First stop band of a dielectric stack of four layers

An infinite stack of period 1 has thicknesses d = 0.4, 0.4, 0.1 and 0.1 and permittivities ε = 5, 1, 5 and 16. Let ν be the period over the vacuum wavelength, and λ = (2πν)². At normal incidence −(p u′)′ = λ w u, with p = 1 and w = ε. Bound the edges ν₁ and ν₂ of the first gap.

Bounds are rounded outwards (lower ones down, upper ones up). Percentages come from the printed numbers, and those after “at least” are rounded down.

The edges are the two lowest antiperiodic eigenvalues λⱼ = 1/xⱼ, and by Hadamard's theorem the period's transfer matrix has (2 + tr T)/4 = Π(1 − λxⱼ). A layer with r = d/p, m = wd and φ² = λrm multiplies (u, pu′) by [[cos φ, r sin φ/φ], [−λm sin φ/φ, cos φ]]. The running product T is a power series with exact rational coefficients, shown here cut short and rounded:

through layer | r | m | T₁₁ | T₁₂ | T₂₁ | T₂₂
1 | 0.4 | 2 | 1 − 0.4λ + 0.026667λ² | 0.4 − 0.053333λ | −2λ + 0.26667λ² | 1 − 0.4λ + 0.026667λ²
2 | 0.4 | 0.4 | 1 − 1.28λ + 0.18773λ² | 0.8 − 0.256λ | −2.4λ + 0.59733λ² | 1 − 0.64λ + 0.085333λ²
3 | 0.1 | 0.5 | 1 − 1.545λ + 0.28157λ² | 0.9 − 0.34083λ | −2.9λ + 1.3015λ² | 1 − 1.065λ + 0.23277λ²
4 | 0.1 | 1.6 | 1 − 1.915λ + 0.54412λ² | 1 − 0.522λ | −4.5λ + 4.0482λ² | 1 − 2.585λ + 0.90277λ²

The full, unrounded product has
(2 + tr T)/4 ≈ 1 − 1.125 λ + 0.36172292 λ² − 0.044562375 λ³ + 0.0029192262 λ⁴ − 0.00011893781 λ⁵ + …

The xⱼ are the Green's operator's eigenvalues, all positive, and Newton's identities give its traces sₙ = Σ xⱼⁿ:
s₁ = Σr Σm/4 = 1×4.5/4 = 1.125
s₂ ≈ 1.125 s₁ − 0.36172292 × 2 ≈ 0.54217916
s₃ ≈ 1.125 s₂ − 0.36172292 s₁ + 0.044562375 × 3 ≈ 0.33670040
s₄ ≈ 1.125 s₃ − 0.36172292 s₂ + 0.044562375 s₁ − 0.0029192262 × 4 ≈ 0.22112509
s₅ ≈ 1.125 s₄ − 0.36172292 s₃ + 0.044562375 s₂ − 0.0029192262 s₁ + 0.00011893781 × 5 ≈ 0.14844483

Since x₁ ≤ s₁, ν₁ ≥ 0.150 (Lyapunov, Krein). The ratio sₙ/sₙ₋₁ bounds x₁ from below, being a weighted mean of the xⱼ. Likewise the roots of (s₃ − xs₂)(s₅ − xs₄) = (s₄ − xs₃)² are Ritz values, and bound x₁ and x₂ from below. From these s₂ to s₅, x² − 0.9246474x + 0.1663731 ≈ 0, so x₁ ≥ 0.67997 and x₂ ≥ 0.244. Each leaves less of s₅ for the other: x₁⁵ + x₂⁵ ≤ s₅, with x₂ ≤ x₁, gives x₁ ≤ 0.68204 and x₂ ≤ 0.315. The exact traces confirm all four. Without rounding, in terms of ν = 1/(2π√x), and ending at other traces, against a true gap of about 0.11241 (uncertified, from the roots of 2 + tr T):

last trace | ν₁ | ν₂ | share of the gap proved
1 | ≥ 0.150 | ≥ 0.212 | none
2 | [0.185, 0.230] | ≥ 0.220 | none
3 | [0.190, 0.202] | ≥ 0.234 | 28.5%
4 | [0.1922, 0.1952] | [0.251, 0.469] | 49.6%
5 | [0.19271, 0.19301] | [0.283, 0.322] | 80.1%
6 | [0.192791, 0.192810] | [0.3007, 0.3074] | 96.0%
7 | [0.1927969, 0.1927980] | [0.30452, 0.30552] | 99.4%
8 | [0.1927972, 0.1927973] | [0.30510, 0.30526] | 99.9%
9 | [0.1927972, 0.1927973] | [0.305194, 0.305216] | 99.99%

Nine traces take 14 ms and forbid 0.1927973 < ν < 0.305194, a band 45% as wide as its central frequency. By their upper bounds, the two edges supply at least 60% and 24% of s₁, and 93% and 5.9% of s₃. The travel time is Σ√(rm) ≈ 0.894 + 0.400 + 0.224 + 0.400, so Bragg's condition gives ν ≈ 0.261, inside the gap.